Quantum Max Cut on a tree with 9 vertices

On 9 qubits, hᵢⱼ = (1 − SWAPᵢⱼ)/2 projects on a singlet. Bound the top eigenvalue λ of Σ hᵢⱼ over the 8 edges 1–2, 2–3, 3–4, 4–5, 5–6, 5–9, 6–7, 8–9.

Bounds are rounded outwards (lower ones down, upper ones up). Percentages come from the printed bounds, and the share of λ that the matching achieves is rounded down.

Any state's score bounds λ from below. A maximum cut, {1,3,5,7,8} | {2,4,6,9}, takes every edge, and scores 8/2 as a product state. Singlets on the matching 2–3, 4–5, 6–7, 8–9 leave 1/4 on the other edges, and score 4 + 4/4 = 5.

From above, a star of d edges has Σh ≤ (d+1)/2, so the positive parts of 2⟨h⟩ − 1 form a fractional matching. Its dual, yᵢ + yⱼ ≥ 1 with y = 1 on {2,4,6,9} (0 elsewhere), gives λ ≤ (8 + 4)/2 = 6.

Squares of Hermitian operators are nonnegative, and expand by h² = h and {hᵢⱼ, hᵢₖ} = (hᵢⱼ + hᵢₖ − hⱼₖ)/2. Images are under (6 9)(7 8).
  (3 − 2(h₁₂ + h₂₃))² = 9 − 6(h₁₂ + h₂₃) − 2h₁₃, weight 35
  (7 − 5h₃₄ − 4h₄₅)² = 49 − 35h₃₄ − 30h₄₅ − 10h₃₅, weight 6
  (2 − (h₄₅ + h₅₆ + h₅₉))² = 4 − 2(h₄₅ + h₅₆ + h₅₉) − 0.5(h₄₆ + h₄₉ + h₆₉), weight 15
  (7 − 4h₅₆ − 5h₆₇)² = 49 − 30h₅₆ − 35h₆₇ − 10h₅₇, weight 6, 2 images
The weighted sum is ≥ 0, with constant 35×9 + 6×49 + 15×4 + 2×6×49 = 1257. Dropping non-edges, each coefficient of −h should reach 210:
  1–2: 35×6 = 210
  2–3: 35×6 = 210
  3–4: 6×35 = 210
  4–5: 6×30 + 15×2 = 210
  5–6, 5–9: 15×2 + 6×30 = 210
  6–7, 8–9: 6×35 = 210
So λ ≤ 1257/210 < 5.9858.

Diagonalization certifies 5.72521 ≤ λ ≤ 5.72522. Measured from the lower end, the stars are 4.8% off and these squares 4.6%. At level k of a hierarchy, a semidefinite program finds the best sum of squares of degree-k polynomials in Paulis or swaps:
  Pauli level 1 (24 moments): λ ≤ 8.0001, 40% off
  swap level 1 (232 moments): λ ≤ 5.7692, 0.77% off
  Pauli level 2 (232 moments, 0.2 s): λ ≤ 5.7286, 0.059% off
  swap level 1 plus products of two edges (355 moments, 0.3 s): λ ≤ 5.72530, 0.0016% off

Uncertified ⟨h⟩ at swap level 1 (in brackets, the top eigenstate), for one edge of each symmetry class: 0.86 (0.88) on 1–2, 0.60 (0.58) on 2–3, 0.76 (0.76) on 3–4, 0.66 (0.64) on 4–5, 0.58 (0.55) on 5–6, 0.86 (0.88) on 6–7.

Total spin 9/2 scores 0. For each lower total spin S, the top eigenvalue, and its bound from swap level 1 with ⟨hS²⟩ = S(S+1)⟨h⟩ imposed:
  S = 7/2, irrep [8,1], dimension 9 − 1 = 8: 2.222; bound 2.223
  S = 5/2, irrep [7,2], dimension 36 − 9 = 27: 3.868; bound 3.977
  S = 3/2, irrep [6,3], dimension 84 − 36 = 48: 4.905; bound 5.150
  S = 1/2, irrep [5,4], dimension 126 − 84 = 42: 5.725; bound 5.765
Only S = 1/2 has a bound reaching λ.

By the printed squares alone, the matching achieves 5/5.9858 ≥ 83.5% of λ.